Building a superpotential for the Hellmann pseudopotential in two dimensions, one function at a time

In the continuum in two dimensions, H = −½∇² + V(r) in atomic units, with V(r) = −1/r + 20e^(−0.1r)/r. Bound the lowest level E with m = 0 and with |m| = 1 by factorizing H. Errors are relative to the binding energy.

Bounds are rounded outwards (lower ones down, upper ones up). Errors come from the printed numbers, unless stated otherwise.

For m = 0 and any φ(r), let A = d/dr − 1/(2r) + φ. On reduced radial functions H = ½A†A + L, where L = V + ½(φ′ + φ/r − φ²), so E ≥ inf L (Barta), as A†A ≥ 0. If the solution of Au = 0 has a finite norm and energy, it gives the upper bound ⟨L⟩. Maximizing inf L is a convex problem. Of 26 candidate terms, each step adds the one that does best and can be rounded and proved in interval arithmetic, with near ties going to the shorter formula. A few of the others, picked by rank, are compared with it, using unrounded and uncertified optima. The tables give each step's bounds, L at a few radii, and the time to round and prove the lower bound. Errors are measured from the middle of the node count's interval.

1. Alone, e^(−0.1r) leaves an error of 14%. Using r e^(−0.1r) instead would make it 1.1 times as large, and using r/√(40000 + r²) instead would make it 1.2 times as large. With φ = −3e^(−0.1r), L = −1/r + 18.5e^(−0.1r)/r + 0.15e^(−0.1r) − 4.5e^(−0.2r) ≥ −0.0168, tightest at r ≈ 48.
2. Adding r/√(40000 + r²) removes 38% of the error. That gain would be 97% as large with r/(40000 + r²), 65% with a constant and 52% with 1/√r. With φ = −3.1e^(−0.1r) + 0.14r/√(40000 + r²), L = −1/r + 18.45e^(−0.1r)/r + 0.155e^(−0.1r) − 4.805e^(−0.2r) + 0.14/√(40000 + r²) + 0.434r e^(−0.1r)/√(40000 + r²) − 0.0098r²/(40000 + r²) − 0.07r²/(40000 + r²)^(3/2) ≥ −0.016, tightest at r ≈ 52. Here u = √r exp(−0.14√(40000 + r²) − 31e^(−0.1r)).
3. Adding r e^(−0.1r) removes 72% of the error. That gain would be 42% as large with r e^(−0.01r²), 23% with 1/(10 + r) and 15% with r/√(100 + r²). With φ = −0.6e^(−0.1r) + 0.17r/√(40000 + r²) − 0.13r e^(−0.1r), φ′ = 0.06e^(−0.1r) + 6800/(40000 + r²)^(3/2) + 0.013(r − 10)e^(−0.1r) and L ≥ −0.01506, tightest at r ≈ 49.
4. Adding r e^(−0.000025r²) removes 75% of the error. That gain would be 99% as large with r/(40000 + r²). With φ = 2e^(−0.1r) + 0.16r/√(40000 + r²) − 0.205r e^(−0.1r) + 0.00034r e^(−0.000025r²), φ′ = −0.2e^(−0.1r) + 6400/(40000 + r²)^(3/2) + 0.0205(r − 10)e^(−0.1r) + 0.000000017(20000 − r²)e^(−0.000025r²) and L ≥ −0.014781, tightest at r ≈ 39 and 58.
5. Adding r e^(−0.0004r²) removes 91% of the error. That gain would be 93% as large with r/(100 + r²). With φ = −0.8e^(−0.1r) − 0.168r/√(40000 + r²) − 0.113r e^(−0.1r) + 0.0023218r e^(−0.000025r²) − 0.001421r e^(−0.0004r²), φ′ = 0.08e^(−0.1r) − 6720/(40000 + r²)^(3/2) + 0.0113(r − 10)e^(−0.1r) + 0.00000011609(20000 − r²)e^(−0.000025r²) + 0.0000011368(r² − 1250)e^(−0.0004r²) and L ≥ −0.0146963, tightest at r ≈ 53 and 77.

A validated node count gives −0.01468803 < E < −0.01468802.
step | lower | error | upper | error | L(30) | L(44) | L(54) | L(66) | L(90) | time
1 | −0.0168 | 14% | u ∉ L² | – | −0.0063 | −0.0164 | −0.0164 | −0.0146 | −0.0111 | 8 ms
2 | −0.016 | 8.9% | −0.01427 | 2.8% | −0.0032 | −0.0150 | −0.0159 | −0.0147 | −0.0121 | 40 ms
3 | −0.01506 | 2.5% | −0.014602 | 0.59% | −0.01484 | −0.01498 | −0.01499 | −0.01436 | −0.01264 | 70 ms
4 | −0.014781 | 0.63% | 0.0751 | 611% | −0.01220 | −0.014709 | −0.014759 | −0.014709 | −0.014043 | 70 ms
5 | −0.0146963 | 0.056% | u ∉ L² | – | −0.014283 | −0.0146858 | −0.0146960 | −0.0146895 | −0.0146412 | 0.1 s

Refitting without one term multiplies the final unrounded error by 2.2 (e^(−0.1r)), 1.7 (r/√(40000 + r²)), 57 (r e^(−0.1r)), 26 (r e^(−0.000025r²)) and 12 (r e^(−0.0004r²)). At step 5 the dual optimum (uncertified), the lowest-energy distribution that these terms can't rule out, puts probabilities 0.13, 0.70 and 0.17 at r ≈ 37, 53 and 76. Its ⟨r⟩ ≈ 54.8 and ⟨V⟩ ≈ −0.0159 compare with the true 54.8 and −0.0159.

For |m| = 1, L = V + ½(φ′ + 3φ/r − φ²).

1. Alone, r/√(40000 + r²) leaves an error of 14%. Using r/(40000 + r²) instead would make it about the same, and using r e^(−0.000025r²) instead would make it about the same. With φ = 0.17r/√(40000 + r²), L = −1/r + 20e^(−0.1r)/r + 0.34/√(40000 + r²) − 0.01445r²/(40000 + r²) − 0.085r²/(40000 + r²)^(3/2) ≥ −0.0166, tightest at r ≈ 48. Here u = r^(3/2) exp(−0.17√(40000 + r²)).
2. Adding r e^(−0.1r) removes 56% of the error. That gain would be 91% as large with e^(−0.1r). With φ = 0.174r/√(40000 + r²) − 0.1r e^(−0.1r), L = −1/r + 20e^(−0.1r)/r − 0.2e^(−0.1r) + 0.005r e^(−0.1r) − 0.005r²e^(−0.2r) + 0.348/√(40000 + r²) + 0.0174r²e^(−0.1r)/√(40000 + r²) − 0.015138r²/(40000 + r²) − 0.087r²/(40000 + r²)^(3/2) ≥ −0.01543, tightest at r ≈ 47 and 1600. Here u = r^(3/2) exp(−0.174√(40000 + r²) − 10e^(−0.1r) − r e^(−0.1r)).
3. Adding r e^(−0.000025r²) removes 91% of the error. That gain would be 99% as large with r/(40000 + r²). With φ = 0.14r/√(40000 + r²) − 0.135r e^(−0.1r) + 0.000612r e^(−0.000025r²), φ′ = 5600/(40000 + r²)^(3/2) + 0.0135(r − 10)e^(−0.1r) + 0.0000000306(20000 − r²)e^(−0.000025r²) and L ≥ −0.014587, tightest at r ≈ 34 and 56.

A validated node count gives −0.01450278 < E < −0.01450277.
step | lower | error | upper | error | L(30) | L(44) | L(54) | L(66) | L(90) | time
1 | −0.0166 | 14% | 0.0043 | 130% | 0.0012 | −0.0162 | −0.0162 | −0.0146 | −0.0120 | 20 ms
2 | −0.01543 | 6.4% | −0.01426 | 1.7% | −0.00855 | −0.01536 | −0.01510 | −0.01399 | −0.01200 | 50 ms
3 | −0.014587 | 0.58% | −0.0145007 | 0.014% | −0.014214 | −0.014473 | −0.014582 | −0.014476 | −0.014015 | 60 ms

At step 3 the dual optimum (uncertified), the lowest-energy distribution that these terms can't rule out, puts probabilities 0.079, 0.916 and 0.005 at r ≈ 34.0, 56.2 and 173. Its ⟨r⟩ ≈ 55.0 and ⟨V⟩ ≈ −0.0159 compare with the true 55.1 and −0.0159.

These factorizations alone put the excitation energy between 0.00001 and 0.00020.